Effective mass along ∇y from the ground state's density, in a centred rectangular lattice with plane group cm

In the infinite continuum, H = −∇² + (∇²√ρ)/√ρ has ground state √ρ, where

ρ = 1 + 0.4 C₁ − 0.3 C₂ + 0.15 C₃
C₁ = cos x cos y
C₂ = cos x sin y
C₃ = sin 2y

The coordinates are the phases of the reciprocal basis vectors, in which ∇² = ∂x² + 0.75∂y². For small k along ∇y the lowest band is φ|k|². Bound φ = m/m*, which is also a mean-field condensate's superfluid fraction at this density.

Bounds are rounded outwards (lower ones down, upper ones up). Percentages come from the printed numbers.

For periodic u, the state √ρ exp(iκ(y + u)) has energy κ²J, where J = ⟨ρ|∇(y + u)|²⟩ is a mean over the cell. The best u is exact to order κ², so φ = min J/0.75. Subdividing the cell proves 0.35 ≤ ρ ≤ 1.41, so φ ≥ 0.35. By Cauchy–Schwarz, any conserved current also gives a lower bound. A uniform one gives φ ≥ 1/⟨1/ρ⟩ ≥ 0.89, and straight streamlines (Leggett) the mean of each line's harmonic mean, φ ≥ 0.90. At fixed y, ρ averages to 1 + 0.15 sin 2y, so the best u(y) gives the harmonic mean of that, φ ≤ 0.989.

Any u has a residual r = ∇·ρ∇(y + u), and correcting it would lower J by exactly ⟨r (−∇·ρ∇)⁻¹ r⟩. Replacing ρ there by its extremes puts the minimum between J − R/0.35 and J − R/1.41, where R = ⟨r (−∇²)⁻¹ r⟩. These ten waves are needed, with −∇²f = tf:

wave | t | mean square
f₁ = cos x cos y | 1.75 | 1/4
f₂ = cos x sin y | 1.75 | 1/4
f₃ = cos 2y | 3 | 1/2
f₄ = sin 2y | 3 | 1/2
f₅ = cos 2x | 4 | 1/2
f₆ = cos 2x cos 2y | 7 | 1/4
f₇ = cos 2x sin 2y | 7 | 1/4
f₈ = cos x cos 3y | 7.75 | 1/4
f₉ = cos x sin 3y | 7.75 | 1/4
f₁₀ = sin 4y | 12 | 1/2

∇y·∇C₁ = −0.75 f₂, ∇y·∇C₂ = 0.75 f₁ and ∇y·∇C₃ = 1.5 f₃. So u = 0 has r = −0.225 f₁ − 0.3 f₂ + 0.225 f₃ and R = 0.225²×(1/4)/1.75 + 0.3²×(1/4)/1.75 + 0.225²×(1/2)/3 ≈ 0.02853, giving 0.891 ≤ φ ≤ 0.974, which gains nothing from below. Next vary u in f₁, f₂ and f₃.

−∇·(C₁∇f₁) = (3/8) f₃ + (1/2) f₅ + (7/8) f₆
−∇·(C₂∇f₁) = (3/8) f₄ + (7/8) f₇
−∇·(C₃∇f₁) = (1/8) f₂ + (13/8) f₉
−∇·(C₁∇f₂) = (3/8) f₄ + (7/8) f₇
−∇·(C₂∇f₂) = −(3/8) f₃ + (1/2) f₅ − (7/8) f₆
−∇·(C₃∇f₂) = (1/8) f₁ − (13/8) f₈
−∇·(C₁∇f₃) = (3/4) f₁ + (9/4) f₈
−∇·(C₂∇f₃) = −(3/4) f₂ + (9/4) f₉
−∇·(C₃∇f₃) = 3 f₁₀

With coefficients c₁, c₂ and c₃, J = 0.75 + 0.1125 c₁ + 0.15 c₂ − 0.225 c₃ + 0.4375 c₁² + 0.009375 c₁c₂ + 0.15 c₁c₃ + 0.4375 c₂² + 0.1125 c₂c₃ + 1.5 c₃². Near its minimum, u = −0.14 f₁ − 0.18 f₂ + 0.09 f₃ has J ≈ 0.71842 and
r = −0.003625 f₁ − 0.002625 f₂ − 0.00375 f₃ + 0.01125 f₄ + 0.001 f₅ + 0.09625 f₆ + 0.02625 f₇ − 0.124875 f₈ + 0.094875 f₉ − 0.0405 f₁₀.
Then R ≈ 0.001244 (its largest parts being 40% from f₈, 27% from f₆ and 23% from f₉), so 0.9531 ≤ φ ≤ 0.9568. The best u has the symmetry of ∇y·∇ρ, and all such waves up to a cutoff give:

symmetrized waves in u | J/0.75 ≤ | φ ≥ | φ ≤ | width/(1 − φ) | time
4 with t ≤ 3 | 0.9579 | 0.9532 | 0.9568 | 8.1% | 0.5 ms
11 with t ≤ 9.75 | 0.95608 | 0.95517 | 0.95585 | 1.5% | 0.3 ms
26 with t ≤ 27 | 0.955683 | 0.955664 | 0.955678 | 0.032% | 0.6 ms
59 with t ≤ 61.75 | 0.95567305 | 0.95567293 | 0.95567302 | 0.00020% | 0.6 ms

So 1.04638299 ≤ m*/m ≤ 1.04638310. Second order in ρ − 1 gives 1 − 0.02853/0.75, which is provably too high, by about 14% of 1 − φ. Along ∇x, φ lies in [0.9621, 0.9622], so that direction is lighter.

Changing the modulation gives:

ρ | second order | certified φ
1 + 0.2 C₁ − 0.15 C₂ + 0.075 C₃ | 0.9905 | [0.9899, 0.9900]
1 − 0.2 C₁ + 0.15 C₂ − 0.075 C₃ | 0.9905 | [0.9908, 0.9909]
1 − 0.3 C₂ + 0.15 C₃ | 0.9791 | [0.9785, 0.9786]
1 + 0.4 C₁ + 0.15 C₃ | 0.9716 | [0.9705, 0.9706]
1 + 0.4 C₁ − 0.3 C₂ | 0.9732 | [0.9723, 0.9724]